Li₃H⁹⁺ as a rhombus: a lower bound from the local energy, built term by term

An electron moves around these fixed nuclei, with positions (x, y, z) in bohr:
  1: charge 1 at (0.573, 0, 0)
  2: charge 3 at (−0.297, 0, 0)
  3: charge 3 at (0.138, 0.25, 0)
  4: charge 3 at (0.138, −0.25, 0)
E is the ground-state energy. In atomic units, without the constant repulsion between the nuclei, H = −∇²/2 + V, where V is the sum over the nuclei of −(charge)/(distance from the nucleus). Write Δ for ∇².
A variational calculation with many Gaussians gives E ≈ −20.104 (computed). The task is to prove a lower bound without a basis set.

Terms that are alike share a coefficient, and are written as sums:
  Σ is over all the nuclei
  Σ_A is over nucleus 1
  Σ_B is over nucleus 2
  Σ_C is over nuclei 3 and 4
  Σ_K is over the pairs (1, 3) and (1, 4), 0.50 apart
  Σ_L is over the pairs (2, 3) and (2, 4), 0.50 apart
  Σ_M is over the pair (3, 4), 0.50 apart
  Σ_U is over the triple (2, 3, 4)
Inside a sum, a, b and d are the electron's distances from the first, second and third nucleus. So |∇a| = 1 and Δa = 2/a, and c = ∇a·∇b is the cosine of the angle between the directions to the two nuclei. Also r² = x² + y² + z².

The local energy of φ = exp(−S) is
  W = Hφ/φ = V + ΔS/2 − |∇S|²/2.
For any state ψ, integration by parts gives ⟨ψ|H − W|ψ⟩ = ∫|∇ψ − ψ∇φ/φ|²/2 ≥ 0, so E ≥ inf W (Barta's inequality). Here S must be finite inside the region. It may have cusps, but no kink across a surface, which would add a delta function to W. W is concave in the coefficients of S, so optimizing them is a convex problem with one constraint for each configuration, and only a few constraints are active. Adding a multiple of f to S changes W at the rate Δf/2 − ∇S·∇f. It can raise the best bound by at most its coefficient times the sum of these rates, weighted by the active constraints' Lagrange multipliers. Limits are for ε → 0⁺. Where W diverges, the constraint is that its leading coefficient is not negative, and the rates are those of that coefficient. The rates use the printed coefficients. Multipliers and optimized values are only computed. The multipliers add up to 1, apart from those where W diverges, and negligible ones are left out. “Proved” means that W ≥ the bound was verified for all configurations by interval arithmetic on boxes, with 1/r as a coordinate far away, and with each pole bounded through its coefficient. Proved bounds are rounded down, and the gaps and their percentages come from the bounds and E as printed.

Start with S = α Σ_A(a) + β Σ_B(a) + γ Σ_C(a), a product of orbitals on all the nuclei. W's poles at the nuclei must not be negative, so α ≥ 1, β ≥ 3 and γ ≥ 3. But far away all the ∇a are parallel, so |∇S|² tends to at least 100, and the best bound is only −50. S needs each cusp only near its own nucleus.

Each new term comes from a scan of simple ones, with additive constants sized from the variational calculation. Every candidate in turn is added, with all the coefficients roughly optimized, and one is picked by how close its bound comes to the computed E, with a penalty for a long formula. The other candidates shown are sampled afterwards, favouring those that gain, but leaving out any that beat it or nearly tie. Pairs of the candidates shown are tried too, though some may be skipped. A pair is kept only if it looks clearly better than those tried that include the term picked and have no tiny coefficient. The search also tries dropping a term that it added earlier, or changing any additive constant in it. These tries are reported only when they are adopted.

Round 1. About 310 candidates are tried for a term δf, including these:
  f = ln(30 Σ_A(exp(−3a)) + Σ_B(exp(−3a)) + Σ_C(exp(−3a))).
  f = ln(0.2 Σ_A(exp(−3a)) + Σ_B(exp(−3a)) + Σ_C(exp(−3a))).
  f = ln(Σ_A(exp(−3a)) + Σ_B(exp(−3a)) + 1.5 Σ_C(exp(−3a))).
  f = Σ_M(ab/(a + b)), Δf = Σ_M(2a/(b(a + b)) + 2b/(a(a + b)) + 2c/(a + b) − 2a(2 + c)/(a + b)² − 2b(2 + c)/(a + b)² + 4ab(1 + c)/(a + b)³).
With all the coefficients optimized again:
  f | best δ | bound
  ln(30 Σ_A(exp(−3a)) + Σ_B(exp(−3a)) + Σ_C(exp(−3a))) | −5.3 | −24.7
  ln(0.2 Σ_A(exp(−3a)) + Σ_B(exp(−3a)) + Σ_C(exp(−3a))) | −1.3 | −20.7
  ln(Σ_A(exp(−3a)) + Σ_B(exp(−3a)) + 1.5 Σ_C(exp(−3a))) | −1.4 | −21.1
  Σ_M(ab/(a + b)) | 4.3 | −25.6
Keep ln(0.2 Σ_A(exp(−3a)) + Σ_B(exp(−3a)) + Σ_C(exp(−3a))), so that S = α Σ_A(a) + β Σ_B(a) + γ Σ_C(a) + δ ln(0.2 Σ_A(exp(−3a)) + Σ_B(exp(−3a)) + Σ_C(exp(−3a))).
With δ = −1.3, γ = 0.5, β = 0.41 and α = 0.1, E ≥ −20.75 is proved, which leaves a gap of 0.65 to the computed E.
At the optimum, the active constraints are:
  (1) (0.07, 0, 0.24), 0.35 from nuclei 3 and 4: multiplier 0.71
  (2) (0.19, 0.37, 0), 0.13 from nucleus 3: multiplier 0.2
  (3) (−0.39, 0, 0), 0.093 from nucleus 2: multiplier 0.09

Round 2. About 280 candidates are tried for a term ηf, including these:
  f = Σ_M(ln(a² + b²)), Δf = Σ_M(12/(a² + b²) − 4a²/(a² + b²)² − 4b²/(a² + b²)² − 8abc/(a² + b²)²).
  f = Σ_K(1/(0.3 + ab)), Δf = Σ_K(−2a/(b(0.3 + ab)²) − 2b/(a(0.3 + ab)²) − 2c/(0.3 + ab)² + 2a²/(0.3 + ab)³ + 2b²/(0.3 + ab)³ + 4abc/(0.3 + ab)³).
  f = Σ_L(ln(a + b)), Δf = Σ_L(2/(a(a + b)) + 2/(b(a + b)) − 2(1 + c)/(a + b)²).
  f = Σ_L(ln(a² + b²)), Δf = Σ_L(12/(a² + b²) − 4a²/(a² + b²)² − 4b²/(a² + b²)² − 8abc/(a² + b²)²).
  f = Σ_C(a²/(1 + a)), Δf = Σ_C(6/(1 + a) − 6a/(1 + a)² + 2a²/(1 + a)³).
Two more from the sample are left out, because their weighted sums of rates are unreliable.
With all the coefficients optimized again:
  f | rates at (1), (2), (3) | weighted sum | best η | bound
  Σ_M(ln(a² + b²)) | 3.2, −10, −12 | −0.81 | −0.014 | −20.70
  Σ_K(1/(0.3 + ab)) | 2.1, 1.3, 19 | 3.5 | 0.026 | −20.64
  Σ_L(ln(a + b)) | −2.0, −9.5, −0.71 | −3.4 | −0.060 | −20.53
  Σ_L(ln(a² + b²)) | 0.84, −20, −17 | −4.9 | −0.016 | −20.66
  Σ_C(a²/(1 + a)) | 1.3, −0.50, −3.1 | 0.54 | 0.61 | −20.49
Keep Σ_C(a²/(1 + a)), so that S = α Σ_A(a) + β Σ_B(a) + γ Σ_C(a) + δ ln(0.2 Σ_A(exp(−3a)) + Σ_B(exp(−3a)) + Σ_C(exp(−3a))) + η Σ_C(a²/(1 + a)).
With η = 0.6, δ = −1.395, γ = 0.191, β = 0.3 and α = 0.01, E ≥ −20.51 is proved, which leaves a gap of 0.41.
At the optimum, the active constraints are:
  (1) (0.06, 0, 0.22), 0.34 from nuclei 3 and 4: multiplier 0.57
  (2) (−0.49, 0, 0), 0.19 from nucleus 2: multiplier 0.29
  (3) (0.32, 0, 0.01), 0.25 from nucleus 1: multiplier 0.13
  (4) (0.143, 0.267, 0), 0.018 from nucleus 3: multiplier 0.01

Round 3. About 260 candidates are tried for a term ζf, including these:
  f = Σ_B(ln(0.3 + a²)), Δf = Σ_B(6/(0.3 + a²) − 4a²/(0.3 + a²)²).
  f = Σ_L(ln(a + b)).
  f = ln(Σ(exp(−4a))), for which, with m for the sum, ∇m = Σ((−4 exp(−4a))∇a), Δm = Σ((16 − 8/a) exp(−4a)) and Δf = Δm/m − |∇m|²/m².
  f = Σ_L(b/(1 + a)), Δf = Σ_L(2/(b(1 + a)) − 2b/(a(1 + a)²) − 2c/(1 + a)² + 2b/(1 + a)³).
  f = Σ_B(a²/(1 + a)), Δf = Σ_B(6/(1 + a) − 6a/(1 + a)² + 2a²/(1 + a)³).
  f = Σ_L(ln(0.3 + ab)), Δf = Σ_L(2a/(b(0.3 + ab)) + 2b/(a(0.3 + ab)) + 2c/(0.3 + ab) − a²/(0.3 + ab)² − b²/(0.3 + ab)² − 2abc/(0.3 + ab)²).
With all the coefficients optimized again:
  f | rates at (1), (2), (3), (4) | weighted sum | best ζ | bound
  Σ_B(ln(0.3 + a²)) | 1.4, 2.0, −2.6, −3.1 | 1.0 | 0.087 | −20.42
  Σ_L(ln(a + b)) | −0.38, −14, −3.3, 82 | −3.9 | −0.047 | −20.36
  ln(Σ(exp(−4a))) | 2.2, 4.7, −4.7, −140 | 0.61 | no gain (meaning under about 1% of what is left to gain)
  Σ_L(b/(1 + a)) | 1.2, −6.3, 1.9, 32 | −0.58 | −0.23 | −20.44
  Σ_B(a²/(1 + a)) | 0.59, 0.50, −0.58, −0.70 | 0.40 | 0.35 | −20.38
  Σ_L(ln(0.3 + ab)) | 1.3, −3.8, 1.6, 82 | 0.67 | 0.077 | −20.45
Keep Σ_L(ln(a + b)), so that S = α Σ_A(a) + β Σ_B(a) + γ Σ_C(a) + δ ln(0.2 Σ_A(exp(−3a)) + Σ_B(exp(−3a)) + Σ_C(exp(−3a))) + η Σ_C(a²/(1 + a)) + ζ Σ_L(ln(a + b)).
With ζ = −0.05, η = 0.45, δ = −1.36, γ = 0.363, β = 0.45 and α = 0.026, E ≥ −20.37 is proved, which leaves a gap of 0.27.
At the optimum, the active constraints are:
  (1) (−0.01, 0, 0), 0.29 from nuclei 2, 3 and 4: multiplier 0.33
  (2) (0.33, 0, 0.23), 0.33 from nucleus 1: multiplier 0.25
  (3) (−0.53, 0, 0), 0.23 from nucleus 2: multiplier 0.25
  (4) (0.17, 0.36, 0), 0.11 from nucleus 3: multiplier 0.17

Round 4. About 260 candidates are tried for a term κf, including these:
  f = Σ_K(ln(0.3 + (a − b)²)), Δf = Σ_K(4(a − b)/(a(0.3 + (a − b)²)) − 4(a − b)/(b(0.3 + (a − b)²)) + 4(1 − c)/(0.3 + (a − b)²) + 8(a − b)²(c − 1)/(0.3 + (a − b)²)²).
  f = ln(Σ_A(exp(−1.5a)) + 0.03 Σ_B(exp(−1.5a)) + Σ_C(exp(−1.5a))).
  f = Σ_U(ln(a + b + d)).
  f = 1/(0.1 + r²), Δf = 8r²/(0.1 + r²)³ − 6/(0.1 + r²)².
  f = Σ_B(ln(0.3 + a)), Δf = Σ_B(2/(a(0.3 + a)) − 1/(0.3 + a)²).
With all the coefficients optimized again:
  f | rates at (1), (2), (3), (4) | weighted sum | best κ | bound
  Σ_K(ln(0.3 + (a − b)²)) | −2.9, 9.8, −2.7, −5.3 | −0.083 | no gain
  ln(Σ_A(exp(−1.5a)) + 0.03 Σ_B(exp(−1.5a)) + Σ_C(exp(−1.5a))) | −3.5, −0.25, 5.9, −1.2 | 0.054 | 0.14 | −20.358
  Σ_U(ln(a + b + d)) | 12, −3.7, −6.8, −3.9 | 0.67 | 0.082 | −20.331
  1/(0.1 + r²) | −300, 39, 40, 52 | −70 | −0.0011 | −20.312
  Σ_B(ln(0.3 + a)) | 5.1, −2.7, −4.0, −3.5 | −0.59 | −0.054 | −20.335
Keep 1/(0.1 + r²), so that S = α Σ_A(a) + β Σ_B(a) + γ Σ_C(a) + δ ln(0.2 Σ_A(exp(−3a)) + Σ_B(exp(−3a)) + Σ_C(exp(−3a))) + η Σ_C(a²/(1 + a)) + ζ Σ_L(ln(a + b)) + κ/(0.1 + r²).
With κ = −0.001, ζ = −0.062, η = 0.42, δ = −1.36, γ = 0.385, β = 0.452 and α = 0.036, E ≥ −20.32 is proved, which leaves a gap of 0.22.
At the optimum, the active constraints with the largest multipliers, apart from those where W diverges, are:
  (1) (0.3, 0, 0.29), 0.40 from nucleus 1: multiplier 0.39
  (2) (0.03, 0, 0.26), 0.38 from nuclei 3 and 4: multiplier 0.26
  (3) (−0.05, 0.12, 0), 0.23 from nucleus 3: multiplier 0.18
  (4) (−0.5, 0, 0), 0.20 from nucleus 2: multiplier 0.14

Round 5. About 260 candidates are tried for a term νf, including these:
  f = Σ_M(1/(0.3 + ab)), Δf = Σ_M(−2a/(b(0.3 + ab)²) − 2b/(a(0.3 + ab)²) − 2c/(0.3 + ab)² + 2a²/(0.3 + ab)³ + 2b²/(0.3 + ab)³ + 4abc/(0.3 + ab)³).
  f = Σ_B(ln(1 + a)), Δf = Σ_B(2/(a(1 + a)) − 1/(1 + a)²).
  f = Σ_B(ln(0.1 + a)), Δf = Σ_B(2/(a(0.1 + a)) − 1/(0.1 + a)²).
  f = Σ_L(1/(0.03 + ab)), Δf = Σ_L(−2a/(b(0.03 + ab)²) − 2b/(a(0.03 + ab)²) − 2c/(0.03 + ab)² + 2a²/(0.03 + ab)³ + 2b²/(0.03 + ab)³ + 4abc/(0.03 + ab)³).
  f = Σ_K(ln(0.1 + ab)), Δf = Σ_K(2a/(b(0.1 + ab)) + 2b/(a(0.1 + ab)) + 2c/(0.1 + ab) − a²/(0.1 + ab)² − b²/(0.1 + ab)² − 2abc/(0.1 + ab)²).
  f = x²y²/(0.1 + r²)³, Δf = 2x²/(0.1 + r²)³ + 2y²/(0.1 + r²)³ − 66x²y²/(0.1 + r²)⁴ + 48r²x²y²/(0.1 + r²)⁵.
With all the coefficients optimized again:
  f | best ν | bound
  Σ_M(1/(0.3 + ab)) | −0.044 | −20.266
  Σ_B(ln(1 + a)) | no gain
  Σ_B(ln(0.1 + a)) | no gain
  Σ_L(1/(0.03 + ab)) | −0.000032 | −20.310
  Σ_K(ln(0.1 + ab)) | 0.026 | −20.284
  x²y²/(0.1 + r²)³ | 0.0031 | −20.306
Keep Σ_M(1/(0.3 + ab)), so that S = α Σ_A(a) + β Σ_B(a) + γ Σ_C(a) + δ ln(0.2 Σ_A(exp(−3a)) + Σ_B(exp(−3a)) + Σ_C(exp(−3a))) + η Σ_C(a²/(1 + a)) + ζ Σ_L(ln(a + b)) + κ/(0.1 + r²) + ν Σ_M(1/(0.3 + ab)).
With ν = −0.04, κ = −0.0024, ζ = −0.064, η = 0.71, δ = −1.371, γ = 0.145, β = 0.436 and α = 0.024, E ≥ −20.273 is proved, which leaves a gap of 0.17.

So far, S = 0.024 Σ_A(a) + 0.436 Σ_B(a) + 0.145 Σ_C(a) − 1.371 ln(0.2 Σ_A(exp(−3a)) + Σ_B(exp(−3a)) + Σ_C(exp(−3a))) + 0.71 Σ_C(a²/(1 + a)) − 0.064 Σ_L(ln(a + b)) − 0.0024/(0.1 + r²) − 0.04 Σ_M(1/(0.3 + ab))
gives E ≥ −20.273. The gap is 0.84% of the binding energy, −E.

The search went further. Those steps are left out, as each gained little or was not proved, but they did lead to a better bound. The best one proved is E ≥ −20.247, which leaves a gap of 0.14, and comes from
  S = 0.053 Σ_A(a) + 0.44 Σ_B(a) + 0.113 Σ_C(a) − 1.431 ln(0.2 Σ_A(exp(−3a)) + Σ_B(exp(−3a)) + Σ_C(exp(−3a))) + 0.68 Σ_C(a²/(1 + a)) − 0.067 Σ_L(ln(a + b)) − 0.0026/(0.1 + r²) − 0.043 Σ_M(1/(0.3 + ab)) + 0.02 ln(Σ_A(exp(−6a)) + 2 Σ_B(exp(−6a)) + Σ_C(exp(−6a))).